Handy–Bessis bounds for the double well x⁴ − 2x³ − x² + 2x

A particle on the whole line has H = p² + V, with V = x⁴ − 2x³ − x² + 2x and ħ = 2m = 1. V has local minima of −1.00 at x ≈ −0.618 and 1.62; a local maximum of 0.562 at x ≈ 0.500. Bound the lowest level, E₀.

Bounds, including derived ones, are rounded outwards (lower ones down, upper ones up). Widths come from the printed numbers.

The lowest state has no node, so μₜ = ∫xᵗψ dx are the moments of a positive measure. For a test function h, (H − E)h = R with
  R = −h″ + (x⁴ − 2x³ − x² + 2x − E)h.
At E = E₀, ∫Rψ dx = 0. Taking h = xᵗ gives
  μₜ₊₄ − 2μₜ₊₃ − μₜ₊₂ + 2μₜ₊₁ − Eμₜ − t(t − 1)μₜ₋₂ = 0
With μ₀ = 1, in terms of E, μ₁, μ₂ and μ₃,
  μ₄ = E − 2μ₁ + μ₂ + 2μ₃
  μ₅ = 2E − 4μ₁ + Eμ₁ + 5μ₃
  μ₆ = 2 + 5E − 10μ₁ + 2Eμ₁ + μ₂ + Eμ₂ + 10μ₃
  μ₇ = 4 + 10E − 14μ₁ + 5Eμ₁ + 2Eμ₂ + 21μ₃ + Eμ₃

Their Hankel matrix must be positive. For instance,
  μ₂μ₄ − μ₃² = Eμ₂ − 2μ₁μ₂ + μ₂² + 2μ₂μ₃ − μ₃² ≥ 0
  μ₄μ₆ − μ₅² = 2E + E² − 4μ₁ − 4Eμ₁ − 2E²μ₁ + 2μ₂ + 6Eμ₂ + E²μ₂ + 4μ₃ + 4μ₁² + 4Eμ₁² − E²μ₁² − 12μ₁μ₂ − 6Eμ₁μ₃ + μ₂² + Eμ₂² + 12μ₂μ₃ + 2Eμ₂μ₃ − 5μ₃² ≥ 0
Where that fails, some h has R > 0, which the integral above forbids at E₀. At E = −0.2,
  h = x⁶ − 3x⁵ − 4x⁴ + 13x³ − 7x + 50
  h″ = 30x⁴ − 60x³ − 48x² + 78x
  R = x¹⁰ − 5x⁹ + x⁸ + 26x⁷ − 27.8x⁶ − 28.6x⁵ + 59.2x⁴ − 30.4x³ − 16x² + 20.6x + 10
R is positive, with minimum 2.8 at x ≈ −0.415 and 1.41. As h > 0 too, the local energy E + R/h exceeds E, and E₀ > −0.2 (Barta).
At E = 0.6,
  h = x⁸ − 4x⁷ − 6x⁶ + 32x⁵ + 7x⁴ − 72x³ + 65x² − 23x − 240
  h″ = 56x⁶ − 168x⁵ − 180x⁴ + 640x³ + 84x² − 432x + 130
  R = x¹² − 6x¹¹ + x¹⁰ + 50x⁹ − 59.6x⁸ − 127.6x⁷ + 213.6x⁶ + 81.8x⁵ − 227.2x⁴ + 36.2x³ + 71x² − 34.2x + 14
R is positive, with minimum 9.6 at x ≈ 0.317 and 0.683. Here h changes sign at x ≈ −1.49 and 2.49. Kept only where h < 0, so that hR < 0, the test function is a trial state of energy below E, so E₀ < 0.6.
The table has the best bounds found as more moments are used, each with an exactly checked h. Diagonalization guides the search for E. The interval's width is relative to the first excitation energy, E₁ − E₀ ≈ 1.27.

moments up to | matrix size | E₀ | width | seconds
x⁴ | 3 | ≥ −1.01 | — | 0.01
x⁶ | 4 | ≥ −1.01 | — | 0.01
x⁸ | 5 | ≥ −0.65 | — | 0.02
x¹⁰ | 6 | [−0.04, 1.28] | 1.0 | 0.02
x¹² | 7 | [−0.04, 0.53] | 0.45 | 0.03
x¹⁴ | 8 | [0.30, 0.53] | 0.18 | 0.03
x¹⁶ | 9 | [0.31, 0.45] | 0.11 | 0.03
x²⁰ | 11 | [0.3660, 0.394] | 0.022 | 0.05
x²⁴ | 13 | [0.3675, 0.3716] | 0.0032 | 0.08
x²⁸ | 15 | [0.3692, 0.37000] | 6.3×10⁻⁴ | 0.09
x³² | 17 | [0.369854, 0.36995] | 7.6×10⁻⁵ | 0.1
x⁴⁰ | 21 | [0.3698908, 0.3698925] | 1.3×10⁻⁶ | 0.3

Any positive factor may multiply both the measure and the test function, which changes the recursion. With moments up to x¹⁶, and factors scaled to the diagonalized state's size:

factor | E₀ | width
exp(−0.1x²) | [0.332, 0.46] | 0.10
exp(−0.3x²) | [0.351, 0.391] | 0.031
exp(−0.7x²) | [0.3671, 0.387] | 0.016

With the factor exp(−0.7x²),
  R = −h″ + 2.8xh′ + (x⁴ − 2x³ − 2.96x² + 2x + 1.4 − E)h
  μₜ₊₄ − 2μₜ₊₃ − 2.96μₜ₊₂ + 2μₜ₊₁ + [1.4(2t + 1) − E]μₜ − t(t − 1)μₜ₋₂ = 0
At E = 0.1,
  h = x⁶ + 4x⁵ + 6x⁴ + 16x³ + 26x² + 44
  h′ = 6x⁵ + 20x⁴ + 24x³ + 48x² + 52x
  h″ = 30x⁴ + 80x³ + 72x² + 96x + 52
  R = x¹⁰ + 2x⁹ − 4.96x⁸ − 5.84x⁷ + 2.34x⁶ − 26.16x⁵ + 44.04x⁴ + 39.2x³ − 22.84x² − 8x + 5.2
R is positive, with minimum 1.1 at x ≈ −0.634. Also h > 0, so E₀ > 0.1.
At E = 0.43,
  h = x⁸ + 2x⁷ − 7x⁶ − 15x⁵ − 50x³ − 74x² − 147
  h′ = 8x⁷ + 14x⁶ − 42x⁵ − 75x⁴ − 150x² − 148x
  h″ = 56x⁶ + 84x⁵ − 210x⁴ − 300x³ − 300x − 148
  R = x¹² − 13.96x¹⁰ − 4.92x⁹ + 78.09x⁸ + 21.54x⁷ − 184.39x⁶ − 12.55x⁵ + 182.04x⁴ − 22.5x³ − 51.06x² + 6x + 5.41
R is positive, with minimum 0.33 at x ≈ −0.393. Here h changes sign at x ≈ −2.04 and 3.00, so E₀ < 0.43.

moments up to | E₀ with this factor | width | seconds
x⁴ | ≥ −6.54 | — | 0.01
x⁶ | [−1.45, 2.01] | 2.7 | 0.02
x⁸ | [−0.13, 0.74] | 0.69 | 0.02
x¹⁰ | [0.20, 0.69] | 0.39 | 0.02
x¹² | [0.25, 0.410] | 0.13 | 0.03
x¹⁴ | [0.326, 0.398] | 0.057 | 0.03
x¹⁶ | [0.3671, 0.387] | 0.016 | 0.05
x²⁰ | [0.3681, 0.3704] | 0.0018 | 0.07
x²⁴ | [0.36982, 0.37003] | 1.7×10⁻⁴ | 0.09
x²⁸ | [0.369885, 0.369902] | 1.3×10⁻⁵ | 0.1
x³² | [0.3698903, 0.36989202] | 1.4×10⁻⁶ | 0.1
x⁴⁰ | [0.36989171, 0.36989173] | 1.6×10⁻⁸ | 0.3

Perturbation theory about the oscillator 1.96x², whose lowest state is exp(−0.7x²), multiplies that state by 1 + h₁ + h₂ + …, with
  h₁ = (−1200x + 1983x² + 1400x³ − 525x⁴)/5880
  h₂ = (−612000x + 47929140x² − 11390400x³ + 15078273x⁴ + 30046800x⁵ + 2819950x⁶ − 10290000x⁷ + 1929375x⁸)/484041600
Its partial sums, of the terms as rounded, compare with the best bounds on E₀ as follows.

order | energy term | sum | (sum − nearer bound)/(E₁ − E₀)
0 and 1 | 711/980 ≈ 0.726 | 0.726 | 0.28
2 | ≈ −0.198 | 0.528 | 0.12
3 | ≈ 0.073 | 0.601 | 0.18
4 | ≈ −0.439 | 0.162 | −0.16
5 | ≈ 1.555 | 1.717 | 1.1
6 | ≈ −7.330 | −5.613 | −4.7

Let E* be the lowest level for V = x⁴ − 2x³ − x² + x. With test functions exp(−0.7x²) h,
  R = −h″ + 2.8xh′ + (x⁴ − 2x³ − 2.96x² + x + 1.4 − E)h
  μₜ₊₄ − 2μₜ₊₃ − 2.96μₜ₊₂ + μₜ₊₁ + [1.4(2t + 1) − E]μₜ − t(t − 1)μₜ₋₂ = 0
  μ₄ = −1.4 + E − μ₁ + 2.96μ₂ + 2μ₃
  μ₅ = −2.8 + 2E − 6.2μ₁ + Eμ₁ + 4.92μ₂ + 6.96μ₃
  μ₆ = (−4840 + 4350E − 9600μ₁ + 1250Eμ₁ + 7251μ₂ + 625Eμ₂ + 11775μ₃)/625
At E = −1,
  h = x⁶ + 5x⁵ + 10x⁴ + 10x³ + 14x² + 10x + 16
  h′ = 6x⁵ + 25x⁴ + 40x³ + 30x² + 28x + 10
  h″ = 30x⁴ + 100x³ + 120x² + 60x + 28
  R = x¹⁰ + 3x⁹ − 2.96x⁸ − 23.8x⁷ − 11.4x⁶ + 44.4x⁵ + 70.56x⁴ − 39.6x³ − 45.36x² + 8x + 10.4
R is positive, with minimum 1.2 at x ≈ 0.674. Also h > 0, so E* > −1.
At E = 1.4,
  h = x⁴ − 2x³ − 2x² − 10
  h′ = 4x³ − 6x² − 4x
  h″ = 12x² − 12x − 4
  R = x⁸ − 4x⁷ − 0.96x⁶ + 10.92x⁵ + 5.12x⁴ + 1.2x³ + 6.4x² + 2x + 4
R is positive, with minimum 3.8 at x ≈ −0.160. Here h changes sign at x ≈ −1.61 and 3.02, so E* < 1.4.
Moments up to x⁴⁰ put E* in [−0.58228240, −0.58228236], and E* − E₀ in [−0.95217413, −0.95217407].